Ground-state bootstrap of a Fermi–Pasta–Ulam–Tsingou chain with fixed ends

On the whole of ℝ³, with ħ = 1, H = ½(p_x² + p_y² + p_z²) + V and
  V = 0.5[x³ + (y − x)³ + (z − y)³ − z³] + 0.25[x⁴ + (y − x)⁴ + (z − y)⁴ + z⁴].
Bound the ground energy E₀ on both sides.

Bounds, including derived ones, are rounded outwards (lower ones down, upper ones up). Widths, growth factors and percentages come from the printed numbers.

Expanded, V = 0.5x⁴ − x³y + 1.5x²y² − xy³ + 0.5y⁴ − y³z + 1.5y²z² − yz³ + 0.5z⁴ + 1.5x²y − 1.5xy² + 1.5y²z − 1.5yz². The ground state is invariant under (x, y, z) → (−z, −y, −x). The partial derivatives of V are
  V_x = 2x³ − 3x²y + 3xy² − y³ + 3xy − 1.5y²
  V_y = −x³ + 3x²y − 3xy² + 2y³ − 3y²z + 3yz² − z³ + 1.5x² − 3xy + 3yz − 1.5z²
  V_z = −y³ + 3y²z − 3yz² + 2z³ + 1.5y² − 3yz
Stationarity, ⟨[H, O]⟩ = 0, gives
  O = xp_x: ⟨p_x²⟩ = 2⟨x⁴⟩ − 3⟨x³y⟩ + 3⟨x²y²⟩ − ⟨xy³⟩ + 3⟨x²y⟩ − 1.5⟨xy²⟩
  O = yp_y: ⟨p_y²⟩ = −⟨x³y⟩ + 3⟨x²y²⟩ − 3⟨xy³⟩ + 2⟨y⁴⟩ − 3⟨y³z⟩ + 3⟨y²z²⟩ − ⟨yz³⟩ + 1.5⟨x²y⟩ − 3⟨xy²⟩ + 3⟨y²z⟩ − 1.5⟨yz²⟩
  O = p_x: 2⟨x³⟩ − 3⟨x²y⟩ + 3⟨xy²⟩ − ⟨y³⟩ + 3⟨xy⟩ − 1.5⟨y²⟩ = 0
  O = xp_y − yp_x: −⟨x⁴⟩ + ⟨x³y⟩ − ⟨xy³⟩ − 3⟨xy²z⟩ + 3⟨xyz²⟩ − ⟨xz³⟩ + ⟨y⁴⟩ + 1.5⟨x³⟩ − 3⟨x²y⟩ − 3⟨xy²⟩ + 3⟨xyz⟩ − 1.5⟨xz²⟩ + 1.5⟨y³⟩ = 0
  O = yp_z − zp_y: ⟨x³z⟩ − 3⟨x²yz⟩ + 3⟨xy²z⟩ − ⟨y⁴⟩ + ⟨y³z⟩ − ⟨yz³⟩ + ⟨z⁴⟩ − 1.5⟨x²z⟩ + 3⟨xyz⟩ + 1.5⟨y³⟩ − 3⟨y²z⟩ − 3⟨yz²⟩ + 1.5⟨z³⟩ = 0
So E₀ = ⟨ε⟩, with ε = 1.5x⁴ − 3x³y + 4.5x²y² − 3xy³ + 1.5y⁴ − 3y³z + 4.5y²z² − 3yz³ + 1.5z⁴ + 3.75x²y − 3.75xy² + 3.75y²z − 3.75yz².

Every state has ⟨O†O⟩ ≥ 0, and the ground state also has ⟨O†[H, O]⟩ ≥ 0, as O cannot lower its energy. For O = ∂_x + W, with a polynomial W, these are ⟨P⟩ ≥ 0 and ⟨N⟩ ≥ 0, where
  P = xV_x + W² − W_x, N = ½V_xx − 2WV_x + 0.5|∇W|², and likewise in the other variables.

From below:
  O = ∂_x − 0.3 + 1.1x − 0.3y − 0.1z + 0.3x² + 0.4xy + 0.1xz − 0.2y² − 0.1yz: P₁ = 2.09x⁴ − 2.76x³y + 0.06x³z + 3.04x²y² + 0.02x²yz + 0.01x²z² − 1.16xy³ − 0.12xy²z − 0.02xyz² + 0.04y⁴ + 0.04y³z + 0.01y²z² + 0.66x³ + 3.7x²y + 0.16x²z − 2.18xy² − 0.36xyz − 0.02xz² + 0.12y³ + 0.1y²z + 0.02yz² + 1.03x² − 0.9xy − 0.28xz + 0.21y² + 0.12yz + 0.01z² − 1.26x − 0.22y − 0.04z − 1.01
  O = ∂_y − 0.4x + 1.2y − 0.4z + 0.6x² − 0.8xy + 0.8yz − 0.6z²: P₂ = 0.36x⁴ − 1.96x³y + 3.64x²y² + 0.96x²yz − 0.72x²z² − 3xy³ − 1.28xy²z + 0.96xyz² + 2y⁴ − 3y³z + 3.64y²z² − 1.96yz³ + 0.36z⁴ − 0.48x³ + 3.58x²y − 0.48x²z − 4.92xy² + 0.48xz² + 4.92y²z − 3.58yz² + 0.48z³ + 0.16x² − 0.96xy + 0.32xz + 1.44y² − 0.96yz + 0.16z² + 0.8x − 0.8z − 1.2
  O = ∂_z + 0.3 − 0.1x − 0.3y + 1.1z + 0.1xy − 0.1xz + 0.2y² − 0.4yz − 0.3z²: P₃ = 0.01x²y² − 0.02x²yz + 0.01x²z² + 0.04xy³ − 0.12xy²z + 0.02xyz² + 0.06xz³ + 0.04y⁴ − 1.16y³z + 3.04y²z² − 2.76yz³ + 2.09z⁴ − 0.02x²y + 0.02x²z − 0.1xy² + 0.36xyz − 0.16xz² − 0.12y³ + 2.18y²z − 3.7yz² − 0.66z³ + 0.01x² + 0.12xy − 0.28xz + 0.21y² − 0.9yz + 1.03z² + 0.04x + 0.22y + 1.26z − 1.01
  ε − 0.5P₁ − 0.5P₂ − 0.5P₃ = 0.275x⁴ − 0.64x³y − 0.03x³z + 1.155x²y² − 0.48x²yz + 0.35x²z² − 0.94xy³ + 0.76xy²z − 0.48xyz² − 0.03xz³ + 0.46y⁴ − 0.94y³z + 1.155y²z² − 0.64yz³ + 0.275z⁴ − 0.09x³ + 0.12x²y + 0.15x²z − 0.15xy² − 0.15xz² + 0.15y²z − 0.12yz² + 0.09z³ − 0.6x² + 0.87xy + 0.12xz − 0.93y² + 0.87yz − 0.6z² + 0.21x − 0.21z + 1.61
This is 1.04 plus a sum of squares, whose exact Gram matrix has size 9.
Hence E₀ ≥ 1.04.

From above:
  O = ∂_x + 2.7x: N₄ = −10.8x⁴ + 16.2x³y − 16.2x²y² + 5.4xy³ − 16.2x²y + 8.1xy² + 3x² − 3xy + 1.5y² + 1.5y + 3.645
  O = ∂_y + 2.9y: N₅ = 5.8x³y − 17.4x²y² + 17.4xy³ − 11.6y⁴ + 17.4y³z − 17.4y²z² + 5.8yz³ − 8.7x²y + 17.4xy² − 17.4y²z + 8.7yz² + 1.5x² − 3xy + 3y² − 3yz + 1.5z² − 1.5x + 1.5z + 4.205
  O = ∂_z + 2.7z: N₆ = 5.4y³z − 16.2y²z² + 16.2yz³ − 10.8z⁴ − 8.1y²z + 16.2yz² + 1.5y² − 3yz + 3z² − 1.5y + 3.645
  −ε − 0.17N₄ − 0.16N₅ − 0.17N₆ − 0.08V_x + 0.08V_z = 0.336x⁴ − 0.682x³y + 1.038x²y² − 0.702xy³ + 0.356y⁴ − 0.702y³z + 1.038y²z² − 0.682yz³ + 0.336z⁴ − 0.16x³ + 0.636x²y − 0.651xy² + 0.651y²z − 0.636yz² + 0.16z³ − 0.75x² + 0.75xy − 0.75y² + 0.75yz − 0.75z² + 0.24x − 0.24z − 1.9121
This is −3 plus a sum of squares, whose exact Gram matrix has size 9.
Hence E₀ ≤ 3.

Give weight 1 to x, y and z and weight 2 to each momentum. Both conditions, for all O up to a total weight, and stationarity, for products of two such O, form a semidefinite program in the moments. Its least and greatest ⟨H⟩ bound E₀, and its duals are checked exactly. The width between the bounds is relative to the zero-point energy, E₀ − min V ≈ 1.87.

constraints | free moments | lower | upper | width | seconds
⟨V⟩ with position moments only | 18 | −0.2362 | none | — | 0.02
weight 2, without ⟨O†[H, O]⟩ ≥ 0 | 16 | 1.18 | none | — | 0.04
weight 2 (13 operators) | 24 | 1.18 | 2.63 | 0.78 | 0.06
weight 3 (32 operators) | 68 | 1.620 | 1.75 | 0.070 | 0.4
weight 4 (71 operators) | 135 | 1.63664 | 1.6393 | 0.0014 | 5
weight 5 (140 operators) | 274 | 1.63679755 | 1.636810 | 6.7×10⁻⁶ | 63

Trial states give E₀ ≤ 1.83 (Hartree product) and E₀ ≤ 1.63679823 (24 oscillator states a variable). The bootstrap's upper bound passes the first at weight 3.

With constraints left out at weight 3, each bound's distance from the opposite end of the best interval, [1.63679755, 1.63679823], grows by the factor in brackets:

restriction | lower | upper
momenta appear in no product | 1.602 (×2.1) | 2.39 (×6.7)
no O above weight 2 mixes variables | 1.47 (×9.9) | 2.15 (×4.5)
no O above weight 2 mixes three variables | 1.619 (×1.1) | 1.75 (×1.0)
⟨O†O⟩ only to weight 2 | 1.18 (×27) | 2.56 (×8.2)
no O of weight 3 acts on y | 1.37 (×16) | 2.28 (×5.7)

The same constraints bound other means. The further columns are uncertified.

mean of | certified at weight 3 | a loose optimum at weight 2, without ⟨O†[H, O]⟩ ≥ 0 | Hartree product state
x | [0.051, 0.111] | 0.13 | 0.18
x² | [0.388, 0.451] | 0.49 | 0.33
y² | [0.435, 0.521] | 0.60 | 0.31
xy | [0.127, 0.184] | 0.14 | 0 within 10⁻⁴
xz | [0.031, 0.086] | 0.034 | −0.031
x⁴ | [0.43, 0.58] | 0.28 | 0.30
p_x² | [0.756, 0.821] | 0.57 | 0.84

The covariance of x and y is in [0.127, 0.184], so they are correlated. O = 0.79x + y + 0.79z − 0.16x² − 0.04xy + 0.04yz + 0.16z² − 0.04x³ − 0.04z³ has zero mean, ⟨O[H, O]⟩ ≤ 1.0684 and ⟨O²⟩ ≥ 1.3263, so E₁ − E₀ ≤ 0.806 (diagonalization gives 0.744). A Gaussian with variances 0.3, 0.3 and 0.3, centred at (0.17, 0, −0.17), gives E₀ ≤ 1.851, above the best upper bound by 11% of the zero-point energy.